Two qubits with antisymmetric exchange, and two modes with anisotropic and quadrature coupling

With Pauli matrices X, Y, Z and untruncated oscillators a and b, in units of a's quantum,
H = 0.5(Z₁ + Z₂) − 0.5(X₁Z₂ − Z₁X₂) + a†a + 1.5b†b + [(0.5(X₁ + X₂) + 0.25i(Y₁ + Y₂))a† + h.c.] + [0.6i(Y₁ + Y₂)b† + h.c.].
Bound the ground energy E from below, by sums of squares and by constraints on the ground state's moments.

Bounds are rounded outwards (lower ones down, upper ones up). Gaps and percentages come from the printed numbers, unless stated otherwise.

H is real. A Ritz state with up to 10 quanta gives E ≤ −2.10624277, which is S ≈ 0.692 below the uncoupled level at −1.414. Dropping the squares A†A with A = 0.5(X₁ + X₂) + 0.25i(Y₁ + Y₂) + a and 1.5A†A with A = 0.4i(Y₁ + Y₂) + b leaves −1.105 + 0.75(Z₁ + Z₂) − 0.5(X₁X₂ + X₁Z₂ − Z₁X₂) − 0.605Y₁Y₂, so E ≥ −2.7863, a gap of 0.98 S.

Any other squares A†A may be dropped too, if what remains acts on the qubits alone. Letting A combine a, a†, b, b† and qubit operators of the same symmetry gives −2.2163, closing 84% of that gap. Further terms in A, the best pair first, with the runners-up in brackets:
Z₁a and Z₁a†: −2.1511, 93% closed (in their place, the pair with Z₂a would reach about −2.1511 and that with Z₁b −2.1790).
Z₂b and Z₂b†: −2.1350, 96% closed (in their place, the pair with Z₂a would reach about −2.1357 and that with X₁a −2.1370).
Z₂a and Z₂a†: −2.1202, 98% closed (in their place, the pair with Z₁b would reach about −2.1240 and that with X₁a −2.1265).
Z₁b and Z₁b†: −2.1154, 99% closed (in their place, the pair with Z₁Z₂b would reach about −2.1168 and that with X₂b −2.1172).

Allowing every A that is linear in the oscillators is the same as minimizing ⟨H⟩ over moments of degree 2 with all ⟨A†A⟩ ≥ 0, and gives −2.1078. An eigenstate also has ⟨[H, O]⟩ = 0, which that optimum violates. Of the most violated cases, these four gain most, with shares from unrounded bounds:
[H, iY₁b] = 0.6 + 0.6Y₁Y₂ + X₁b − 1.5iY₁b + X₁X₂b + Z₁Z₂b − Z₁ab − Z₁a†b has the mean −0.0080. Imposed alone, it closes 1.2% of what is left.
[H, iY₂b] = 0.6 + 0.6Y₁Y₂ + X₂b − 1.5iY₂b − X₁X₂b − Z₁Z₂b − Z₂ab − Z₂a†b has the mean −0.0080. Imposed alone, it closes 1.2% of what is left.
[H, X₁Z₂b] = −0.6(X₁X₂ − Z₁Z₂) − 1.5X₁Z₂b + iY₁Z₂b + 0.5(X₁X₂ab − X₁X₂a†b − Z₁Z₂ab + Z₁Z₂a†b) − i(X₁Y₂ab + X₁Y₂a†b) + 1.2(X₁X₂b² − X₁X₂b†b − Z₁Z₂b² + Z₁Z₂b†b) has the mean −0.0079. Imposed alone, it closes under 1% of what is left.
[H, Z₁X₂b] = −0.6(X₁X₂ − Z₁Z₂) − 1.5Z₁X₂b + iZ₁Y₂b + 0.5(X₁X₂ab − X₁X₂a†b − Z₁Z₂ab + Z₁Z₂a†b) − i(Y₁X₂ab + Y₁X₂a†b) + 1.2(X₁X₂b² − X₁X₂b†b − Z₁Z₂b² + Z₁Z₂b†b) has the mean −0.0079. Imposed alone, it closes under 1% of what is left.
A ground state has ⟨O†[H, O]⟩ ≥ 0 as well, since O cannot lower its energy. The cases that limit the fourth moments are
O = a²: ⟨X₁a†²a + X₂a†²a + 0.5i(Y₁a†²a + Y₂a†²a) + 2a†²a²⟩ ≤ 0.
O = ab: ⟨0.6i(Y₁a†b†a + Y₂a†b†a) + 0.5(X₁a†b†b + X₂a†b†b) + 0.25i(Y₁a†b†b + Y₂a†b†b) + 2.5a†b†ab⟩ ≤ 0.
O = b²: ⟨1.2i(Y₁b†²b + Y₂b†²b) + 3b†²b²⟩ ≤ 0.

In the table O runs over the products whose commutator fits the degree, and ⟨Oᵢ†[H, Oⱼ]⟩ is a positive matrix.
constraints | moments | lower bound | gap/S | time
degree 2: squares | 125 | −2.1078 | 0.0023 | 30 ms
and [H, O] | 125 | −2.10717 | 0.0013 | 40 ms
and O†[H, O] | 125 | −2.10717 | 0.0013 | 70 ms
degree 4: squares alone | 571 | −2.1078 | 0.0023 | 0.9 s
and O†[H, O] for O = a², ab, b² | 571 | −2.10637 | 1.8e-4 | 0.7 s
and [H, O] | 571 | −2.106279 | 5.2e-5 | 1 s
and O†[H, O] | 571 | −2.10624280 | 4.3e-8 | 4 s
Squares of degree 4 alone gain nothing, as their quartic terms cannot cancel. The solver's residuals are bounded with the ground state's ‖aᵏψ‖ ≤ 1.5ᵏ and ‖bᵏψ‖ ≤ 0.8ᵏ, which follow from taking those powers for O. Maximizing ⟨H⟩ under the last row's constraints gives E ≤ −2.106225 with no trial state.

With ⟨H⟩ held below the Ritz bound, the sixth row encloses these moments of the equal mixture of ground states:
moment | first row's optimum (uncertified) | proved
⟨Z₁⟩ | −0.585 | [−0.5869, −0.5866]
⟨Z₂⟩ | −0.585 | [−0.5869, −0.5866]
⟨X₁Z₂⟩ | 0.327 | [0.3273, 0.3277]
⟨Z₁X₂⟩ | −0.327 | [−0.3277, −0.3273]
⟨X₁a⟩ | −0.383 | [−0.3809, −0.3806]
⟨iY₁a⟩ | 0.288 | [0.2867, 0.2869]
⟨X₂a⟩ | −0.383 | [−0.3809, −0.3806]
⟨iY₂a⟩ | 0.288 | [0.2867, 0.2869]
⟨iY₁b⟩ | 0.280 | [0.2776, 0.2778]